Temple's bound for LiH₃⁵⁺ as an uneven chain

Nuclei 1–4, of charges 1, 1, 1, 3, are fixed on the z axis at 0, 0.6, 1.2 and 2.4. An electron in ℝ³, at distances r₁, …, r₄ from them, has H = −½Δ − 1/r₁ − 1/r₂ − 1/r₃ − 3/r₄ in atomic units. We enclose its ground energy E from a trial function's mean ⟨H⟩ and variance σ².

Bounds are rounded outwards (lower ones down, upper ones up), and gaps come from the printed numbers. Each basis's ⟨H⟩ and Eckart's numerator are rounded up, and ρ and Eckart's denominator down.

The point group is C∞v, and no two sites are equivalent. The distances, which the sums use unrounded, are
site | to 1 | to 2 | to 3 | to 4 | others' charge/distance, summed | ⟨H⟩ in its 1s orbital
1 | 0 | 0.6 | 1.2 | 2.4 | 3.75 | −3.25
2 | 0.6 | 0 | 0.6 | 1.8 | 5.00 | −3.77
3 | 1.2 | 0.6 | 0 | 1.2 | 5.00 | −4.03
4 | 2.4 | 1.8 | 1.2 | 0 | 1.81 | −6.30

The ground state has no node, so the group leaves it unchanged, and all trial functions below are invariant too. If ρ is at most the next level of that symmetry, then ⟨(H−E)(H−ρ)⟩ ≥ 0, so E ≥ ⟨H⟩ − σ²/(ρ − ⟨H⟩) once ⟨H⟩ < ρ. Birman–Schwinger with N Sturmian shells on each of the 4 sites and a bounded tail certifies these floors under the first three such levels:
N | lowest | second | third | time
2 | −8.05 | −5.24 | −3.95 | 50 ms
4 | −6.82 | −4.65 | −3.06 | 40 ms
6 | −6.54 | −4.57 | −2.91 | 50 ms
8 | −6.45 | −4.55 | −2.88 | 60 ms
12 | −6.40 | −4.54 | −2.86 | 0.1 s
20 | −6.372 | −4.533 | −2.845 | 1.7 s
So take ρ = −4.54.

As a first trial function u, add up
e^(−r₃²);
3e^(−r₄²) + 10e^(−8r₄²).
With T = −½Δ and V = T − H, normalized u has ⟨T⟩ = 3.61, ⟨V⟩ = 9.67, ‖Tu‖² = 48.4, 2⟨Tu,Vu⟩ = 136.2 and ⟨V²⟩ = 148.1. So ⟨H⟩ is in [−6.07, −6.06] and σ² = ‖Hu‖² − ⟨H⟩² ≈ 48.4 − 136.2 + 148.1 − 36.8, from unrounded integrals, is at most 23.5, which gives E ≥ −6.07 − 23.5/1.52 ≥ −21.6.

Now give each site Gaussians with exponents 0.2×2.5ʲ, j = 0–31 for s, 1–10 for p, 1–6 for d and 2–4 for f, and keep their combinations of that symmetry; the interval integrals take 5.7 s. Temple uses the Ritz vector, and Lehmann's bound is Temple's maximized over the basis, which grows in j or in angular momentum, whichever gives the smaller σ². The split is the percentage of σ² within 0.04 of a site, from 0.04 to 0.4, and beyond 0.4 (uncertified).
basis | size | ⟨H⟩ | σ² ≤ | split | Temple | Lehmann | its gap/(−E)
s, j≤3 | 16 | −5.944 | 18.7 | 38/53/9 | −19.27 | −11.82 | 92%
s, j≤6 | 28 | −6.337 | 14.7 | 86/13/1 | −14.52 | −8.96 | 41%
s, j≤10 | 44 | −6.350 | 3.03 | 96/2/2 | −8.03 | −7.17 | 13%
s, j≤15 | 64 | −6.350 | 0.409 | 75/6/19 | −6.58 | −6.56 | 3.3%
s, j≤20 | 84 | −6.3504 | 0.137 | 24/20/56 | −6.427 | −6.407 | 0.89%
sp, j≤20 | 124 | −6.3619 | 0.0354 | 88/4/8 | −6.382 | −6.380 | 0.28%
sp, j≤25 | 144 | −6.36191 | 0.00739 | 45/18/37 | −6.3660 | −6.3654 | 0.055%
spd, j≤25 | 168 | −6.36202 | 0.00363 | 88/3/9 | −6.3641 | −6.3639 | 0.030%
spd, j≤31 | 192 | −6.362026 | 0.000699 | 35/18/47 | −6.36241 | −6.36233 | 0.0048%
spdf, j≤31 | 204 | −6.362033 | 0.000420 | 51/12/37 | −6.36227 | −6.36225 | 0.0034%
In the last row Temple's bound is 0.000420/1.82 ≈ 0.00023 under ⟨H⟩, and beats the Sturmian floor −6.372.

Raising the top exponent from 1907 to 186265 divides σ² by 7.4 and lifts Temple's bound by 1.5, while the unrounded ⟨H⟩ moves by 6×10⁻⁵. A missing cusp costs variance in proportion to (charge × ψ)² at the site. The best ψ has |ψ| = 0.033 at {1}, |ψ| = 0.11 at {2}, |ψ| = 0.27 at {3} and |ψ| = 2.9 at {4}, which, counting every site, predicts shares of <1%, <1%, <1% and 100%; within 0.04 of the sites, the row s, j≤10 has <1%, <1%, <1% and 100%. In the row s, j≤6, Lehmann's vector cuts Temple's error, measured from −6.362033, 3.1-fold although only 24% of it is the wanted state; 75% is the last row's second Ritz state, at −4.53.

Leaving out some of the 204 functions moves the two unrounded bounds as follows:
left out | ⟨H⟩ rises by | Lehmann falls by
j>10 | 5.8×10⁻⁵ | 0.50
exponents up to 0.5 | 0.00050 | 0.0016
p | 0.00073 | 0.0060
d | 2.6×10⁻⁵ | 0.00044
f | 7.0×10⁻⁶ | 8.3×10⁻⁵
those on {1} | 7.6×10⁻⁶ | 4.2×10⁻⁵
those on {2} | 7.9×10⁻⁵ | 0.00016
those on {3} | 0.00067 | 0.0022
those on {4} | 0.72 | 0.38

With ρ = −5.24 from N = 2, Temple's last gap would be 0.00037 in place of 0.00023. Lehmann's method with two levels under ρ = −2.85 gives E ≥ −6.36215. Its floor for the second level of this symmetry, with the second Ritz value, puts that level in [−4.530804, −4.530754], which is [1.83122, 1.83140] above E. By Eckart's inequality, at most (⟨H⟩ − E)/(ρ − E) ≤ 0.00012/1.82 ≤ 6.6×10⁻⁵ of the last Ritz vector's squared norm lies outside the true state. Altogether −6.36215 ≤ E ≤ −6.362033.